Energy bounds for the spin-1 Heisenberg–XX chain with bronze-mean bonds

An infinite chain has spins Sₙ of length 1 (ħ = 1). A bond of type A adds Sₙ·Sₙ₊₁ to H, and one of type B adds 0.75 (SˣₙSˣₙ₊₁ + SʸₙSʸₙ₊₁). The letters are those of the infinite word that A → AAAB, B → A generates. Bound the ground-state energy per site, e.

Bounds are rounded outwards (lower ones down, upper ones up). Gaps come from the printed bounds.

The word begins AAABAAABAAABAAAABAAABAAA. The letter counts transform by [[3, 1], [1, 0]], with leading eigenvalue (3 + √13)/2, so A and B have frequencies (1 + √13)/6 and (5 − √13)/6. Counting longer words in the substituted ones gives theirs likewise. Share each term equally among the windows of three spins that hold it. H is the sum of the windows' operators, so e is at least the mean of their lowest levels.

bonds | frequency | operator | lowest level
AA | (−2 + √13)/3 | 0.5 S₁·S₂ + 0.5 S₂·S₃ | −1.5
AB | (5 − √13)/6 | 0.5 S₁·S₂ + 0.375 (Sˣ₂Sˣ₃ + Sʸ₂Sʸ₃) | −1.2536
BA | (5 − √13)/6 | 0.375 (Sˣ₁Sˣ₂ + Sʸ₁Sʸ₂) + 0.5 S₂·S₃ | −1.2536

So e ≥ −1.3855.

On four spins equal shares give −1.3948. Shares may depend on the word, if they still add up along the chain. These optimized and rounded ones do better:

bonds | frequency | operator | lowest level
AAA | (−3 + √13)/2 | 0.3 S₁·S₂ + 0.4 S₂·S₃ + 0.3 S₃·S₄ | −1.5170
AAB | (5 − √13)/6 | 0.3 S₁·S₂ + 0.7 S₂·S₃ + 0.35 (Sˣ₃Sˣ₄ + Sʸ₃Sʸ₄) | −1.8921
ABA | (5 − √13)/6 | 0 | 0
BAA | (5 − √13)/6 | 0.4 (Sˣ₁Sˣ₂ + Sʸ₁Sʸ₂) + 0.7 S₂·S₃ + 0.3 S₃·S₄ | −1.9445

So e ≥ −1.3510.

On five spins equal shares give −1.3374. These optimized and rounded ones do better:

bonds | frequency | operator | lowest level
AAAA | (−7 + 2√13)/3 | 0.2 S₁·S₂ + 0.3 S₂·S₃ + 0.3 S₃·S₄ + 0.2 S₄·S₅ | −1.4396
AAAB | (5 − √13)/6 | 0.2 S₁·S₂ + 0.4 S₂·S₃ + 0.5 S₃·S₄ + 0.15 (Sˣ₄Sˣ₅ + Sʸ₄Sʸ₅) | −1.7787
AABA | (5 − √13)/6 | 0.1 S₁·S₂ + 0.2 S₂·S₃ + 0.2 (Sˣ₃Sˣ₄ + Sʸ₃Sʸ₄) + 0.1 S₄·S₅ | −0.8015
ABAA | (5 − √13)/6 | 0.1 S₁·S₂ + 0.2 (Sˣ₂Sˣ₃ + Sʸ₂Sʸ₃) + 0.2 S₃·S₄ + 0.1 S₄·S₅ | −0.8015
BAAA | (5 − √13)/6 | 0.2 (Sˣ₁Sˣ₂ + Sʸ₁Sʸ₂) + 0.5 S₂·S₃ + 0.4 S₃·S₄ + 0.2 S₄·S₅ | −1.8267

So e ≥ −1.3118.

From above, cut the chain into blocks in symmetrized ground states, so that cut bonds average to zero. For example, open blocks have ground energies −2.000 for A, −1.061 for B, −4.646 for AAA, −3.859 for AAB and −4.234 for ABA. Optimized cuts give e ≤ −0.929 for blocks of up to 2 spins, −1.104 for 4, −1.163 for 6, −1.185 for 8 and −1.207 for 10. With up to six, the main blocks are AAA (65% of the spins) and AAAA (35%). After 6 substitutions A and B become blocks of 1549 and 469 spins that tile the chain with the frequencies of A and B. On them, matrix-product states of bond dimension 16 have energies of at most −1954.71 and −591.66, so the mean energy over the mean length gives e ≤ −1.261.

In the optimized lower bounds below, each window may pass to the next any operator on their common spins, which can beat the shares printed above. A gap is the distance to −1.261, as a fraction of |e| ≈ 1.261.

spins | words | equal shares | gap | optimized | gap | time
3 | 3 | −1.3855 | 9.9% | −1.364 | 8.2% | 0.1 s
4 | 4 | −1.3948 | 11% | −1.343 | 6.5% | 0.4 s
5 | 5 | −1.3374 | 6.1% | −1.294 | 2.6% | 4 s

Hence −1.294 ≤ e ≤ −1.261. The lower bound comes from the optimized windows of five spins in this table, by a separate certificate that is not printed.